⁹⁹Zr in the d5/2–s1/2–d3/2–g7/2 shell model with a Gaussian force, spin 1/2

⁹⁹Zr is modelled as nine neutrons outside an inert ⁹⁰Zr core, in the finite basis of the orbits 1d5/2, 2s1/2, 1d3/2 and 0g7/2 at ε = 0, 1.2, 2 and 2.2 MeV. They interact only through the force v exp(−r₁₂²/(0.8 b)²), for oscillator orbitals of length b, with v = −40 MeV in spin singlets and 0 MeV in triplets. Bound E, the lowest of the 790 levels with spin I = 1/2.

After allowing for any numerical error, bounds are rounded outwards (lower ones down, upper ones up). Gaps come from the printed numbers, and each set of other percentages is rounded to sum to 100%, counting any unlisted rest.

Some diagonal elements of the interaction V, in MeV:
s1/2–s1/2, J = 0: −1.29
s1/2–d3/2, J = 1, 2: 0, −0.49
s1/2–g7/2, J = 3, 4: 0, −0.31
d3/2–d3/2, J = 0, 2: −0.87, −0.25
d3/2–g7/2, J = 2…5: −0.63, −0.11, −0.20, −0.02
g7/2–g7/2, J = 0, 2, 4, 6: −1.30, −0.49, −0.24, −0.13
Between J = 0 pairs in d5/2, s1/2, d3/2, g7/2, V ≈ [−1.31, −0.50, −1.07, −0.53; −0.50, −1.29, −0.41, −0.24; −1.07, −0.41, −0.87, −0.43; −0.53, −0.24, −0.43, −1.30].

Average over all determinants of (d5/2)⁶ (s1/2)² (d3/2)¹. Pair counts times means of the unrounded V are 15·(−0.360) for d5/2–d5/2, 12·(−0.304) for d5/2–s1/2, 6·(−0.369) for d5/2–d3/2, 1·(−1.292) for s1/2–s1/2 and 2·(−0.304) for s1/2–d3/2. With Σε = 4.4, this centroid, taken without regard to spin, is −8.76.

H is the sum over 36 pairs of V + (ε₁ + ε₂)/8, whose lowest eigenvalues are at least −2.604 (J = 0), −1.641 (J = 2), −1.019 (J = 4) and −0.705 (J = 0). So E ≥ 36·(−2.604) ≥ −93.75. By Sasaki's bound one pair state holds at most (9 − 1)/2 = 4 pairs, so filling the multiplets gives E ≥ 4·(−2.604) + 20·(−1.641) + 12·(−1.019) ≥ −55.47.

Minimizing ⟨H⟩ over two-body density matrices that obey necessary conditions gives a lower bound. Coupled to good angular momentum, the matrix has 94 entries, with ⟨I²⟩ = 3/4. D, Q and G require ⟨O†O⟩ ≥ 0 for O = aa, a†a† and a†a, and T1 and T2 require ⟨O†O + OO†⟩ ≥ 0 for a†a†a† and a†a†a, in blocks labelled by the rank of O. Where a row's optimum clearly violates a block not yet imposed, one is named.
conditions | blocks, largest size | E ≥ | gap | violated eigenvalue | time
D | 7, 8 | −65.53 | 1986% | G(1): −7.9 | 40 ms
DQ | 14, 8 | −59.29 | 1767% | G(1): −3.5 | 70 ms
DG | 15, 13 | −10.38 | 57% | Q(0): −0.30 | 0.1 s
DQG | 22, 13 | −10.19 | 51% | T1(5/2): −0.033 | 0.1 s
+T1 | 31, 28 | −10.11 | 48% | T2(3/2): −0.014 | 0.4 s
+T2 | 41, 89 | −10.02 | 45% | – | 4 s
From above, diagonalization (15,666 states, 8 s) gives −8.74. So −10.02 ≤ E ≤ −8.74 MeV, with the lower bound from the +T2 row, whose own certificate isn't printed. Gaps to that upper bound are shares of 2.86 MeV, the depth of V's lowest eigenvalue.

In the trial state, the DQG certificate's squares make up its gap of 1.45 MeV (G 84%, Q 11%, D 5%). Of its 8 G blocks, these matter most. Listed, from unrounded values, are the lowest eigenvalue at the DQ optimum, the MeV lost if the block is dropped, its squares' value in the trial state, and the main transitions in its leading square.
block | eigenvalue | loss | value | transitions
(1) | −3.50 | 11 | 0.61 | 32% d5/2→d5/2, 31% d3/2→d5/2, 15% g7/2→g7/2
(3) | −3.50 | 0.64 | 0.38 | 33% g7/2→g7/2, 18% d5/2→d5/2, 15% s1/2→d5/2
(2) | −3.50 | 0.14 | 0.18 | 33% g7/2→d5/2, 26% g7/2→d3/2, 18% d3/2→d5/2
(4) | −2.43 | 0.062 | 0.04 | 42% g7/2→d5/2, 24% g7/2→s1/2, 19% d3/2→d5/2
(5) | −1.65 | 0.017 | 0.01 | 74% g7/2→g7/2, 16% d5/2→d5/2, 9% g7/2→d3/2

The orbits' occupations (uncertified), and the number of pairs in the fullest J = 0 state:
optimum | d5/2 | s1/2 | d3/2 | g7/2 | pairs
DQ | 3.00 | 1.00 | 2.00 | 3.00 | 22.36
DQG | 5.63 | 1.78 | 1.37 | 0.22 | 1.42
+T1 | 5.58 | 1.73 | 1.45 | 0.24 | 1.52
+T2 | 5.59 | 1.75 | 1.43 | 0.23 | 1.52
diagonalization | 5.73 | 1.05 | 2.03 | 0.20 | 1.20

The lowest level of each of these spins, with the same H, has these two lower bounds and upper bound:
I | DQG | +T2 | E ≤
1/2 | −10.19 | −10.02 | −8.74
3/2 | −10.11 | −9.92 | −9.39
5/2 | −9.98 | −9.73 | −8.22
7/2 | −9.78 | −9.44 | −8.34
9/2 | −9.51 | −9.06 | −7.47
11/2 | −9.18 | −8.58 | −7.07
13/2 | −8.78 | −8.01 | −6.29
These figures can't order I = 1/2, 5/2 or 7/2 against I = 3/2. Above the I = 3/2 level, I = 9/2 lies at 0.33 to 2.45, I = 11/2 lies at 0.81 to 2.85 and I = 13/2 lies at 1.38 to 3.63 MeV.